A ladder of bounds on the lowest ¹Σ⁺, ³Σ⁺ and ³Π levels of BHeH⁶⁺ (line with spacings R and 2R, R = 1 bohr)

Two electrons move in the continuum around fixed nuclei: B, H and He lie on a line in that order, with spacings R and 2R, where R = 1. In atomic units Ĥ = h₁ + h₂ + 1/r₁₂, with h = −∇²/2 − 5/r_B − 1/r_H − 2/r_He. Energies omit the nuclear repulsion, 5/1 + 2/2 + 10/3 ≈ 9.333. The point group is C∞v, of whose rotations about the z axis only multiples of 45° are used to sort the states. In each of the sectors ¹Σ⁺ (totally symmetric), ³Σ⁺ and ³Π (transforming like x), the levels are E₀ ≤ E₁ ≤ …, with each multiplet counted once. Enclose E₀.

Bounds are rounded outwards (lower ones and ρ down, upper ones up). Percentage gaps come from the printed numbers.

The simplest bound unites the centres. With the hydrogen-like g_A = −∇²/2 − 8/r_A, h = (5/8)g_B + (1/8)g_H + (1/4)g_He, so dropping the repulsion and filling each g's shells gives at least −64 for singlets (1s²) and −40 for triplets (1s 2s). The states of h below −1.95 are counted by the eigenvalues above 1 of its Birman–Schwinger kernel. Expanding that in 1518 Sturmians, with a bound on the rest, shows that eigenvalue number 19 is at most 0.961, so there are only 18: 8×σ + 4×π + δ. Gaussian orbitals |i⟩ approximate those, and 7×σ + 3×π + δ more allow for correlation. Bounds on their residuals prove h ≥ Σ eᵢ|i⟩⟨i| − 1.95(1 − P), where P projects on all 33. These are the main ones used below, with their radius about the centre of charge, their mean inverse distance from each kind of centre (which shows where they sit) and their e:

orbital | √⟨r²⟩ | ⟨1/r_B⟩ | ⟨1/r_H⟩ | ⟨1/r_He⟩ | e
1σ | 0.933 | 5.00 | 1.01 | 0.33 | −14.179
2σ | 0.849 | 1.26 | 1.77 | 0.46 | −5.524
1π | 1.27 | 1.30 | 0.87 | 0.34 | −4.622
3σ | 1.73 | 1.25 | 0.64 | 0.38 | −4.305
4σ | 2.1 | 0.47 | 0.57 | 1.81 | −4.215
5σ | 1.7 | 0.78 | 0.91 | 0.81 | −2.962
2π | 1.8 | 0.63 | 0.70 | 0.49 | −2.892
3π | 2.5 | 0.62 | 0.52 | 0.28 | −2.372
4π | 2.5 | 0.46 | 0.48 | 0.60 | −2.132

¹Σ⁺ has 15·16/2 (σ⊗σ) + 7·8/2 (π⊗π) + 2·3/2 (δ⊗δ) = 151 configurations. ³Σ⁺ has 15·14/2 (σ⊗σ) + 7·6/2 (π⊗π) + 2·1/2 (δ⊗δ) = 127 configurations. ³Π has 15·7 (σ⊗π) + 7·2 (π⊗δ) = 119 configurations. Without repulsion a configuration has its bare energy, the sum of its e. A state with an electron outside P is only known to lie above −14.179 − 1.95 = −16.129, a ceiling on every bound from these orbitals. Bazley's projection restores part of the repulsion: by Cauchy–Schwarz, 1/r₁₂ is at least the operator that is (Q r₁₂ Q)⁻¹ on a set Q of configurations and 0 elsewhere, so that replacement lowers every level.

Alone in Q, a configuration is lifted by 1/⟨r₁₂⟩, which is less than its true ⟨1/r₁₂⟩, while the others stay at their bare energies. The lowest few are:

sector | configuration | bare | ⟨r₁₂⟩ | bare + 1/⟨r₁₂⟩ | ⟨1/r₁₂⟩
¹Σ⁺ | (1σ)² | −14.179 − 14.179 = −28.358 | 0.4379 | −26.07 | 3.12
¹Σ⁺ | 1σ 2σ | −14.179 − 5.524 = −19.703 | 1.068 | −18.77 | 1.26
¹Σ⁺ | 1σ 3σ | −14.179 − 4.305 = −18.484 | 1.209 | −17.66 | 1.21
¹Σ⁺ | 1σ 4σ | −14.179 − 4.215 = −18.394 | 2.732 | −18.03 | 0.457
³Σ⁺ | 1σ 2σ | −14.179 − 5.524 = −19.703 | 1.112 | −18.80 | 1.07
³Σ⁺ | 1σ 3σ | −14.179 − 4.305 = −18.484 | 1.242 | −17.68 | 1.01
³Σ⁺ | 1σ 4σ | −14.179 − 4.215 = −18.394 | 2.734 | −18.03 | 0.427
³Σ⁺ | 1σ 5σ | −14.179 − 2.962 = −17.141 | 1.895 | −16.61 | 0.713
³Π | 1σ 1π | −14.179 − 4.622 = −18.801 | 1.035 | −17.83 | 1.17
³Π | 1σ 2π | −14.179 − 2.892 = −17.071 | 2.014 | −16.57 | 0.611
³Π | 1σ 3π | −14.179 − 2.372 = −16.551 | 2.122 | −16.08 | 0.593
³Π | 1σ 4π | −14.179 − 2.132 = −16.311 | 2.836 | −15.96 | 0.450

With Q made of all configurations of the lowest orbitals (10 s in all), each sector's first two levels are bounded as follows:

orbitals | size of Q in ¹Σ⁺ | E₀ ≥ | E₁ ≥ | size of Q in ³Σ⁺ | E₀ ≥ | E₁ ≥ | size of Q in ³Π | E₀ ≥ | E₁ ≥
1 | 1 | −26.075 | −19.703 | 0 | −19.703 | −18.484 | 0 | −18.801 | −17.071
2 | 3 | −26.045 | −18.747 | 1 | −18.804 | −18.484 | 0 | −18.801 | −17.071
4 | 4 | −26.039 | −18.744 | 1 | −18.804 | −18.484 | 2 | −17.833 | −17.071
5 | 7 | −26.009 | −18.739 | 3 | −18.797 | −18.394 | 3 | −17.829 | −17.071
7 | 16 | −25.988 | −18.709 | 10 | −18.773 | −18.016 | 5 | −17.828 | −17.071
12 | 25 | −25.980 | −18.697 | 16 | −18.764 | −18.015 | 14 | −17.814 | −16.557
18 | 47 | −25.968 | −18.693 | 34 | −18.761 | −18.013 | 36 | −17.790 | −16.544
25 | 84 | −25.899 | −18.658 | 66 | −18.737 | −18.009 | 65 | −17.749 | −16.532
33 | 151 | −25.593 | −18.594 | 127 | −18.704 | −18.003 | 119 | −17.714 | −16.515

For a normalized ψ of K symmetrized correlated Gaussians, λ = ⟨Ĥ⟩ is an upper bound and r = (Ĥ − λ)ψ is the residual. If λ < ρ ≤ E₁, then (Ĥ − E₀)(Ĥ − ρ) ≥ 0, which gives Temple's E₀ ≥ λ − ‖r‖²/(ρ − λ). Even with half its kinetic energy, h is certified to stay above −30. So with T the electrons' kinetic energy and any s > 0, Ĥ + c ≥ (T + s)/2 for c = 60 + s/2. Dividing the product by Ĥ + c discounts the residual's short wavelengths, and gives the weighted bound E₀ ≥ λ − μ(ρ + c)/(ρ − λ) for a certified μ ≥ 2⟨r|(T + s)⁻¹|r⟩. Both norms are rounded up far enough to cover the rounding of λ.

¹Σ⁺ has ρ = −18.594, s = 20 and c = 70:

K | λ | ‖r‖² | μ | Temple's bound | weighted bound | seconds
2 | −24.850 | 299 | 1.10 | −72.7 | −33.889 | 0.05
4 | −25.244 | 207 | 0.295 | −56.4 | −27.525 | 0.09
8 | −25.364 | 97.7 | 0.0354 | −39.8 | −25.633 | 0.2
16 | −25.3787 | 32.8 | 0.00395 | −30.22 | −25.4087 | 0.4
32 | −25.38041 | 14.6 | 0.000419 | −27.54 | −25.38359 | 0.9
64 | −25.380580 | 4.64 | 2.42×10⁻⁵ | −26.065 | −25.380764 | 2.7
128 | −25.3805892 | 3.08 | 1.99×10⁻⁶ | −25.835 | −25.3806043 | 8.4

In the last row ρ − λ = 6.7865892, so the weighted bound subtracts 1.99×10⁻⁶·51.406/6.7865892 ≤ 0.0000151.

³Σ⁺ has ρ = −18.003, s = 20 and c = 70:

K | λ | ‖r‖² | μ | Temple's bound | weighted bound | seconds
4 | −18.452 | 132 | 0.251 | −312.5 | −47.520 | 0.09
8 | −18.598 | 94.8 | 0.118 | −178.0 | −28.911 | 0.2
16 | −18.663 | 60.3 | 0.0420 | −110.1 | −21.972 | 0.4
32 | −18.684 | 26.9 | 0.00802 | −58.2 | −19.297 | 1.1
64 | −18.6887 | 12.3 | 0.000796 | −36.7 | −18.7491 | 2.8
128 | −18.68904 | 4.49 | 6.43×10⁻⁵ | −25.24 | −18.69392 | 8.1
256 | −18.689070 | 2.45 | 1.11×10⁻⁵ | −22.27 | −18.689912 | 29

In the last row ρ − λ = 0.686070, so the weighted bound subtracts 1.11×10⁻⁵·51.997/0.686070 ≤ 0.000842.

³Π has ρ = −16.515, s = 20 and c = 70 (its Gaussians also reach ³Φ, which Bazley's bound puts above −16.129):

K | λ | ‖r‖² | μ | Temple's bound | weighted bound | seconds
4 | −17.557 | 127 | 0.230 | −139.5 | −29.363 | 0.1
8 | −17.671 | 70.2 | 0.0403 | −78.4 | −19.536 | 0.3
16 | −17.691 | 31.1 | 0.00789 | −44.2 | −18.050 | 0.7
32 | −17.6962 | 16.4 | 0.00131 | −31.6 | −17.7556 | 1.7
64 | −17.69684 | 5.45 | 0.000194 | −22.31 | −17.70562 | 4.1
128 | −17.69691 | 4.05 | 5.53×10⁻⁵ | −21.13 | −17.69942 | 13
256 | −17.696929 | 3.30 | 1.36×10⁻⁵ | −20.49 | −17.697545 | 45

In the last row ρ − λ = 1.181929, so the weighted bound subtracts 1.36×10⁻⁵·53.485/1.181929 ≤ 0.000616.

Here are the lower bounds together. In brackets is each one's gap to the best upper bound, relative to the ionization energy (the ion's ground energy, from a separate trial function, less this level's upper bound: −14.173 + 25.380 = 11.207 for ¹Σ⁺, −14.173 + 18.689 = 4.516 for ³Σ⁺, −14.173 + 17.696 = 3.523 for ³Π).

method | ¹Σ⁺ | ³Σ⁺ | ³Π
united centres | −64 (345%) | −40 (472%) | −40 (633%)
bare | −28.358 (27%) | −19.703 (22%) | −18.801 (31%)
Bazley, one configuration | −26.075 (6.2%) | −18.804 (2.5%) | −17.835 (3.9%)
Bazley, 33 orbitals | −25.593 (1.9%) | −18.704 (0.33%) | −17.714 (0.48%)
Temple | −25.835 (4.1%) | −22.27 (79%) | −20.49 (79%)
weighted | −25.3806043 (0.00013%) | −18.689912 (0.019%) | −17.697545 (0.017%)
E₀ ∈ | [−25.3806043, −25.3805892] | [−18.689912, −18.689070] | [−17.697545, −17.696929]

³Σ⁺ − ¹Σ⁺ is in [6.6906772, 6.6915343], and the first row whose bound on ³Σ⁺ proves that order is "bare". ³Π − ¹Σ⁺ is in [7.6830442, 7.6836753], and the first row whose bound on ³Π proves that order is "bare". Adding at least 9.333 for the centres puts ¹Σ⁺ above −16.048, at least 5.924 above separated ground-state B³⁺ + He²⁺ + H⁺ (at most −(5 − 5/16)² ≤ −21.972, by a screened 1s² trial function). Adding at least 9.333 for the centres puts ³Σ⁺ above −9.357, at least 5.143 above separated ground-state B⁴⁺ + He⁺ + H⁺ (−25/2 − 2 = −14.5). The lowest triplet is ³Σ⁺, as the same methods give ³Π ≥ −17.697545, ³Δ ≥ −16.152 and at least −16.129 in every other sector. The last trial functions have these means, which are not bounds (Σ runs over the electrons, and equivalent centres are averaged):

state | kinetic energy | r₁₂ | 1/r₁₂ | Σ1/r_B | Σ1/r_H | Σ1/r_He
¹Σ⁺ | 21.988 | 0.483 | 2.810 | 9.362 | 2.030 | 0.670
³Σ⁺ | 15.107 | 1.30 | 0.933 | 6.063 | 2.676 | 0.870
³Π | 14.894 | 1.18 | 1.025 | 6.081 | 1.849 | 0.681